Spectral gap of a quantum graph with 14 vertices and 22 wires

The wires are AE, AF, AG, BC, BD, CL, DF, GH, GJ, GL, HM, JL, KM, MN of length 1; AB, BE, CD, EG, FI, HI, IK, JK of length 2. The Hamiltonian is −d²/dx², with ψ continuous and outgoing slopes that add up to zero at each vertex, so λ₁ = 0. Bound the gap λ₂. How far does it fall when a wire is cut at its midpoint?

Bounds are rounded outwards (lower ones down, upper ones up). Percentages and ratios come from the printed bounds.

Cutting MN disconnects the graph, so rearrangement compares it only with an interval of the same length 30 (Nicaise): λ₂ ≥ π²/900 ≥ 0.0109.

From above, take ψ linear on each wire, with A = −4, B = −7, C = −6, D = −6, E = −5, F = −3, G = 0, H = 6, I = 7, J = 1, K = 9, L = −2, M = 10, N = 11.

wire | ℓ | ∫ψ′² | ∫ψ | ∫ψ²
AB | 2 | 9/2 | −11 | 62
AE | 1 | 1 | −9/2 | 61/3
AF | 1 | 1 | −7/2 | 37/3
AG | 1 | 16 | −2 | 16/3
BC | 1 | 1 | −13/2 | 127/3
BD | 1 | 1 | −13/2 | 127/3
BE | 2 | 2 | −12 | 218/3
CD | 2 | 0 | −12 | 72
CL | 1 | 16 | −4 | 52/3
DF | 1 | 9 | −9/2 | 21
EG | 2 | 25/2 | −5 | 50/3
FI | 2 | 50 | 4 | 74/3
GH | 1 | 36 | 3 | 12
GJ | 1 | 1 | 1/2 | 1/3
GL | 1 | 4 | −1 | 4/3
HI | 2 | 1/2 | 13 | 254/3
HM | 1 | 16 | 8 | 196/3
IK | 2 | 2 | 16 | 386/3
JK | 2 | 32 | 10 | 182/3
JL | 1 | 9 | −1/2 | 1
KM | 1 | 1 | 19/2 | 271/3
MN | 1 | 1 | 21/2 | 331/3
all | 30 | 433/2 | 3/2 | 2891/3

With its mean removed, λ₂ ≤ (433/2)/(2891/3 − (3/2)²/30) = 25980/115631 ≤ 0.2247.

On all such functions, ∫ψ′² − 0.21∫ψ² has the diagonal (3.15, 2.58, 2.22, 2.22, 1.65, 2.22, 4.08, 2.22, 1.08, 2.22, 1.65, 2.79, 2.79, 0.93) and the off-diagonals −1.035 for ℓ = 1 and −0.57 for ℓ = 2. Of its pivots 3.15, 2.48, 1.79, 1.23, 0.823, −0.166, 17.3, 2.16, 1.33, 2.08, 1.31, 3.00, 1.27, 0.090, one is negative, so these functions' gap exceeds 0.21. The rest of a general ψ vanishes at the vertices, adds its energy without a cross term, and costs at least π²/4. By Cauchy–Schwarz, 1/λ₂ ≤ 1/0.21 + 4/π², so λ₂ ≥ 0.1935. Dividing the wires into equal elements, the same two arguments give:

length | nodes | lower | upper | width/upper | time
1 | 22 | 0.2116 | 0.2164 | 2.2% | 1 ms
1/2 | 52 | 0.2123 | 0.2135 | 0.56% | 3 ms
1/4 | 112 | 0.21248 | 0.21277 | 0.14% | 7 ms
1/8 | 232 | 0.212520 | 0.212593 | 0.034% | 30 ms

On a wire of length ℓ, a solution of energy k² is fixed by its end values, which allows an exact count. The number of levels below k² is Σ⌊kℓ/π⌋ plus the number of negative Gaussian pivots of the vertex matrix with diagonal Σ cot kℓ and off-diagonals −1/sin kℓ.

Here every kℓ is below π, so only the pivots count.

k | pivots, A to N | count
0.46101 | 6.80, 5.31, 3.83, 2.56, 1.65, −0.921, 20.8, 4.54, 2.57, 4.42, 2.69, 6.00, 2.51, 6.2×10⁻⁵ | 1
0.46102 | 6.80, 5.31, 3.83, 2.56, 1.65, −0.921, 20.8, 4.54, 2.57, 4.42, 2.69, 6.00, 2.51, −0.00012 | 2

The count alone gives 0.2125302 ≤ λ₂ ≤ 0.2125395, and its lower bound is 19 times the first one.

A cut only removes a constraint, so it cannot raise λ₂. The same count is repeated for each wire that lies on a loop.

cut | trial ψ at its vertices | new λ₂ ≥ | new λ₂ ≤ | change of midpoint
FI | −3, 7 | 0.12388 | 0.12389 | −42%
JK | 1, 9 | 0.14821 | 0.14822 | −30%
GH | 0, 6 | 0.11599 | 0.11600 | −45%
EG | −5, 0 | 0.18860 | 0.18861 | −11%
AG | −4, 0 | 0.17678 | 0.17679 | −17%
CL | −6, −2 | 0.15428 | 0.15429 | −27%
HM | 6, 10 | 0.15551 | 0.15552 | −27%
AB | −4, −7 | 0.20460 | 0.20461 | −3.7%
DF | −6, −3 | 0.17594 | 0.17595 | −17%
JL | 1, −2 | 0.18736 | 0.18737 | −12%
BE | −7, −5 | 0.20828 | 0.20829 | −2.0%
GL | 0, −2 | 0.20748 | 0.20749 | −2.4%
IK | 7, 9 | 0.19755 | 0.19756 | −7.0%
AE | −4, −5 | 0.20861 | 0.20862 | −1.8%
AF | −4, −3 | 0.20736 | 0.20738 | −2.4%
BC | −7, −6 | 0.20695 | 0.20696 | −2.6%
BD | −7, −6 | 0.21075 | 0.21076 | −0.84%
GJ | 0, 1 | 0.20427 | 0.20428 | −3.9%
HI | 6, 7 | 0.21193 | 0.21195 | −0.28%
KM | 9, 10 | 0.20815 | 0.20816 | −2.1%
CD | −6, −6 | 0.21219 | 0.21220 | −0.16%

Among these, the largest fall is 45%, for GH.